Saturation field of competing exchange on a six-coordinated hexagonal net, J = (−1, 0.5, 0.8)

Spins 1/2 sit on an infinite six-coordinated hexagonal net. Its 3D cell has six sites (A1 to A6), and A6(0,0,1) is A6 shifted by (0,0,1) cells. Each cell's 18 bonds form three symmetry classes:
class 1, J₁ = −1: A1–A6, A1–A6(0,0,1), A2–A4, A2–A4(0,0,1), A3–A5, A3–A5(0,0,1) (making chains)
class 2, J₂ = 0.5: A1–A3, A1–A4(0,0,1), A2–A5(0,−1,1), A2–A6(−1,−1,0), A3–A4, A5–A6(−1,0,0) (making chains)
class 3, J₃ = 0.8: A1–A2, A1–A5(1,0,1), A2–A3(0,−1,0), A3–A6, A4–A5, A4–A6(−1,−1,0) (making chains)
H = Σ J Sᵢ·Sⱼ − h Σ Sᶻᵢ counts each bond once, with ħ = 1. Bound h*, the least h at which the fully polarized state is a ground state.

Bounds are rounded outwards (lower ones down, upper ones up). Gaps come from the printed bounds.

Let p₁, p₂, p₃ average the singlet projector Π = 1/4 − S·S by class, and n average ν = 1/2 − Sᶻ. A cell's energy exceeds the polarized state's by 6p₁ − 3p₂ − 4.8 p₃ + 6hn. Since 0 ≤ Πᵢⱼ ≤ νᵢ + νⱼ, and the antiferromagnetic couplings sum to 2.6 at A1, h* ≤ 2.6.

Give a magnon, or one flipped spin, the amplitudes u = −6, 2, 7, −2, 7, −6 on A1, A2, A3, A4, A5, A6, changing sign with each step along the second axis. A bond's Π is then (Δu)²/2, and by class Σ(Δu)² is 2 × 4² = 32, 2 × 4² + 2 × 9² + 2 × 13² = 532 and 2 × 8² + 2 × 9² + 2 × 13² = 628. So h* ≥ (−32 + 0.5 × 532 + 0.8 × 628)/(2 × 178) = 1841/890 > 2.068.

This optimized state lies below the polarized one for h under its entry, by interval arithmetic.
state | h* ≥
one magnon, with Bloch phases (120°, 120°, 0°) per cell | 2.112
A search for compact bound states of two, three or four magnons found none that beats one magnon.

Spread the coefficients of 6p₁ − 3p₂ − 4.8 p₃ + 6hn over a cluster to make an operator W, perhaps with added terms whose weights cancel over equivalent places. If W ≥ 0, then summing its symmetry copies shows that no state lies below the polarized one, so h* ≤ h. Here is one of 12 clusters tried with tuned weights, the best trade-off of bound and simplicity in its size range:
I, a triangle with two of its twelve neighbours: A1, A3, A6, A4(0,0,1), A5(0,0,1)
The table has the best h at which a search by Newton's method certified each, to 0.001, with the number of free weights in brackets.
cluster | sites | equal weights | tuned weights | added pair terms | added three-site terms | gap relative to 2.112 | seconds
I | 5 | 2.289 | 2.113 (7) | 2.113 (13) | none free | 0.047% | 0.3

At h = 2.12, number the sites of I from 1 to 5 and share out these weights evenly:
Π, class 1, total 6: 2.05 over 1–3; 3.95 over 2–5
Π, class 2, total −3: −0.98 over 1–2; −2.02 over 1–4
Π, class 3, total −4.8: −1.64 over 2–3; −3.16 over 4–5
ν, total 12.72: 2.15 over 1; 2.04 over 2; 1.4 over 3; 4.43 over 4; 2.7 over 5
With 1 to 5 flipped spins, W's lowest levels are 0.0050, 0.23, 1.8, 5.0, 13. Interval Cholesky factorization proves W ≥ 0.0049 outside the polarized state, where it vanishes, so h* ≤ 2.12. The table's 2.113 comes from a separate certificate at that h, with the weights tuned to seven decimals.

The best upper bound is the table's entry for I with tuned weights, whose certificate isn't printed. So 2.112 ≤ h* ≤ 2.113. The two sides are only 0.001 apart.